One electron on the bare nuclei of C₃H₇NO₂ (SMILES CNC(=O)CO)

The 13 nuclei of C₃H₇NO₂ are fixed by this idealized Z-matrix, in bohr and degrees:
C1
N2 C1 2.7
C3 N2 2.6 C1 121
O4 C3 2.3 N2 124 C1 −5
C5 C3 2.9 N2 113 C1 175
O6 C5 2.7 C3 113 N2 15
H7 C1 2.05 N2 109 C3 −75
H8 C1 2.05 N2 109 C3 165
H9 C1 2.05 N2 110 C3 45
H10 N2 1.9 C1 119 H7 80
H11 C5 2.05 C3 108 N2 −105
H12 C5 2.05 C3 109 N2 135
H13 O6 1.85 C5 106 C3 70
One nonrelativistic electron in ℝ³ has H = −½Δ − Σ Zᵢ/rᵢ in atomic units. We enclose the deepest levels of this ion, C₃H₇NO₂⁴⁷⁺.

Bounds are rounded outwards (lower ones down, upper ones up). Percentages come from the printed numbers.

Near a nucleus Z, the other 12 attract by Φ + U₁ + U₂ + …, where the multipole Uₗ has the angular mean square (Mₗrˡ)²/(2l+1), so M₁ is the field. Its 1s level should be near e = −Z²/2 − Φ. Distances are shown rounded, but all sums use them unrounded.
C1: Φ = 7/2.7 + 6/4.61 + 8/5.30 + 6/7.14 + 8/7.69 + 3×1/2.05 + 1/3.98 + 1/8.10 + 1/8.50 + 1/7.74 ≈ 9.368, so e ≈ −27.368. The fields, 0.96 from N2, 0.29 from O4, 0.28 from C3, 0.24 from H7 and 8 more, combine to M₁ = 1.53; M₂ = 0.341 and M₃ = 0.236.
N2: Φ = 6/2.7 + 6/2.6 + 8/4.33 + 6/4.59 + 8/5.01 + 2×1/3.89 + 1/3.91 + 1/1.9 + 1/5.71 + 1/6.09 + 1/5.22 ≈ 11.109, so e ≈ −35.609. The fields, 0.89 from C3, 0.82 from C1, 0.43 from O4, 0.32 from O6 and 8 more, combine to M₁ = 1.09; M₂ = 0.559 and M₃ = 0.253.
C3: Φ = 6/4.61 + 7/2.6 + 8/2.3 + 6/2.9 + 8/4.67 + 1/5.35 + 1/6.26 + 1/5.01 + 1/3.82 + 1/4.04 + 1/4.06 + 1/5.09 ≈ 12.751, so e ≈ −30.751. The fields, 1.5 from O4, 1.0 from N2, 0.71 from C5, 0.37 from O6 and 8 more, combine to M₁ = 0.404; M₂ = 0.814 and M₃ = 0.423.
O4: Φ = 6/5.30 + 7/4.33 + 6/2.3 + 6/4.58 + 8/6.80 + 1/5.71 + 1/7.23 + 1/4.94 + 1/5.91 + 1/5.34 + 1/5.04 + 1/7.10 ≈ 9.057, so e ≈ −41.057. The fields, 1.1 from C3, 0.37 from N2, 0.29 from C5, 0.21 from C1 and 8 more, combine to M₁ = 2.10; M₂ = 0.608 and M₃ = 0.224.
C5: Φ = 6/7.14 + 7/4.59 + 6/2.9 + 8/4.58 + 8/2.7 + 1/7.86 + 1/8.46 + 1/7.78 + 1/4.70 + 2×1/2.05 + 1/3.67 ≈ 10.979, so e ≈ −28.979. The fields, 1.1 from O6, 0.71 from C3, 0.38 from O4, 0.33 from N2 and 8 more, combine to M₁ = 1.33; M₂ = 0.349 and M₃ = 0.277.
O6: Φ = 6/7.69 + 7/5.01 + 6/4.67 + 8/6.80 + 6/2.7 + 1/8.67 + 1/8.41 + 1/8.68 + 1/4.22 + 1/3.87 + 1/3.86 + 1/1.85 ≈ 8.504, so e ≈ −40.504. The fields, 0.82 from C5, 0.29 from H13, 0.28 from N2, 0.27 from C3 and 8 more, combine to M₁ = 1.60; M₂ = 0.313 and M₃ = 0.165.

Cutting space into disjoint balls and their exterior, with Neumann conditions, lowers every level. For a nucleus alone in a ball of radius d, the slopes of hydrogen's regular s and p solutions at Zd give floors, in units of Z²: O (d = 1) has its first two levels above −0.501×64 and −0.159×64; N (d = 0.8) has its first two levels above −0.503×49 and −0.181×49; C (d = 0.8) has its first two levels above −0.509×36 and −0.193×36; H (d = 0.5) has no level under −3.056. In C3's ball the others attract by at most Σ Z/(distance − 0.8) ≈ 6/3.81 + 7/1.8 + 8/1.5 + 6/2.1 + 8/3.87 + 1/4.55 + 1/5.46 + 1/4.21 + 1/3.02 + 1/3.24 + 1/3.26 + 1/4.29, which rounds up to 17.6. The exterior's potential is harmonic, so it is lowest on some ball's surface. For each ball, here are that attraction, the floors under its first two levels, and the floor under the potential on its surface.
ball | others | first | second | surface
C1 | 12.3 | −30.7 | −19.3 | −19.8
N2 | 14.8 | −39.5 | −23.7 | −23.6
C3 | 17.6 | −36.0 | −24.6 | −25.1
O4 | 12.7 | −44.8 | −22.9 | −20.7
C5 | 14.6 | −33.0 | −21.6 | −22.1
O6 | 11.8 | −43.9 | −22.0 | −19.8
H10 (the worst H) | 14.9 | −18.0 | – | −16.9
So at most 6 levels lie under ρ = −25.1, set by C3's surface, and the ground energy is at least −44.8, against −1152 for the united atom.

With that count, Temple's lower bound lies about σ²/(−25.1 − e) under the energy of a trial function with variance σ². A plain 1s has σ² ≈ M₁²/Z² + 9M₂²/2Z⁴ + 45M₃²/Z⁶. The factor 1 + Σ Uₗ(1/(lZ²) + r/((l+1)Z)), over l ≤ L, cancels those multipoles and gains about 9M₁²/4Z⁴ + 15M₂²/2Z⁶ + 525M₃²/8Z⁸.
C1: σ² ≈ 1.53²/36 + 0.341²/288 + 0.236²/1037 ≈ 0.065, and with every remainder bounded it is at most 0.066, costing 0.066/2.27 = 0.029. Polarizing gains 0.0041 + 1.9×10⁻⁵ + 2.2×10⁻⁶, and leaves σ² ≤ 0.00097, 0.00025, 0.00018 for L = 1, 2, 3.
N2: σ² ≈ 1.09²/49 + 0.559²/534 + 0.253²/2614 ≈ 0.025, and with every remainder bounded it is at most 0.026, costing 0.026/10.5 = 0.0025. Polarizing gains 0.0011 + 2.0×10⁻⁵ + 7.3×10⁻⁷, and leaves σ² ≤ 0.00069, 4.4×10⁻⁵, 1.5×10⁻⁵ for L = 1, 2, 3.
C3: σ² ≈ 0.404²/36 + 0.814²/288 + 0.423²/1037 ≈ 0.0070, and with every remainder bounded it is at most 0.0073, costing 0.0073/5.65 = 0.0013. Polarizing gains 0.00028 + 0.00011 + 7.0×10⁻⁶, and leaves σ² ≤ 0.0027, 0.00024, 3.0×10⁻⁵ for L = 1, 2, 3.
O4: σ² ≈ 2.10²/64 + 0.608²/910 + 0.224²/5825 ≈ 0.069, and with every remainder bounded it is at most 0.070, costing 0.070/16.0 = 0.0044. Polarizing gains 0.0024 + 1.1×10⁻⁵ + 2.0×10⁻⁷, and leaves σ² ≤ 0.00064, 6.1×10⁻⁵, 4.8×10⁻⁵ for L = 1, 2, 3.
C5: σ² ≈ 1.33²/36 + 0.349²/288 + 0.277²/1037 ≈ 0.050, and with every remainder bounded it is at most 0.050, costing 0.050/3.88 = 0.013. Polarizing gains 0.0031 + 2.0×10⁻⁵ + 3.0×10⁻⁶, and leaves σ² ≤ 0.00064, 0.00020, 9.6×10⁻⁵ for L = 1, 2, 3.
O6: σ² ≈ 1.60²/64 + 0.313²/910 + 0.165²/5825 ≈ 0.040, and with every remainder bounded it is at most 0.041, costing 0.041/15.4 = 0.0027. Polarizing gains 0.0014 + 2.8×10⁻⁶ + 1.1×10⁻⁷, and leaves σ² ≤ 0.00017, 2.2×10⁻⁵, 1.6×10⁻⁵ for L = 1, 2, 3.

Lehmann's method treats the 6 functions together: if (H−λ)(H−ρ) is negative on the span of m of them, m levels lie between λ and ρ. Terms between sites are bounded by Cauchy–Schwarz. This and Ritz's upper bounds take 0.8 s of interval arithmetic. The table has each level's enclosure without polarization, its widths before rounding as L grows, and the best enclosure.
level | near | L=0 | widths at L=1, 2, 3 | best | width/Φ
1 | O4 | [−41.0613, −41.0568] | 4×10⁻⁵, 3×10⁻⁶, 3×10⁻⁶ | [−41.059346, −41.059343] | 3×10⁻⁵%
2 | O6 | [−40.5063, −40.5036] | 1×10⁻⁵, 1×10⁻⁶, 9×10⁻⁷ | [−40.5050673, −40.5050663] | 1×10⁻⁵%
3 | N2 | [−35.6116, −35.6091] | 7×10⁻⁵, 4×10⁻⁶, 1×10⁻⁶ | [−35.610294, −35.610292] | 2×10⁻⁵%
4 | C3 | [−30.7526, −30.7512] | 0.0005, 4×10⁻⁵, 6×10⁻⁶ | [−30.751622, −30.751614] | 6×10⁻⁵%
5 | C5 | [−28.992, −28.978] | 0.0002, 5×10⁻⁵, 2×10⁻⁵ | [−28.98202, −28.98199] | 0.0003%
6 | C1 | [−27.398, −27.368] | 0.0004, 0.0001, 7×10⁻⁵ | [−27.37264, −27.37256] | 0.0009%

The O levels spread over at least 0.554, from O4 up to O6. The C levels spread over at least 3.37, from C3 up to C1. To more digits C1's e is in [−27.3684560, −27.3684559], so level 6 lies between 0.00410 and 0.00419 below it. The balls' −44.8 was 9.1% too low.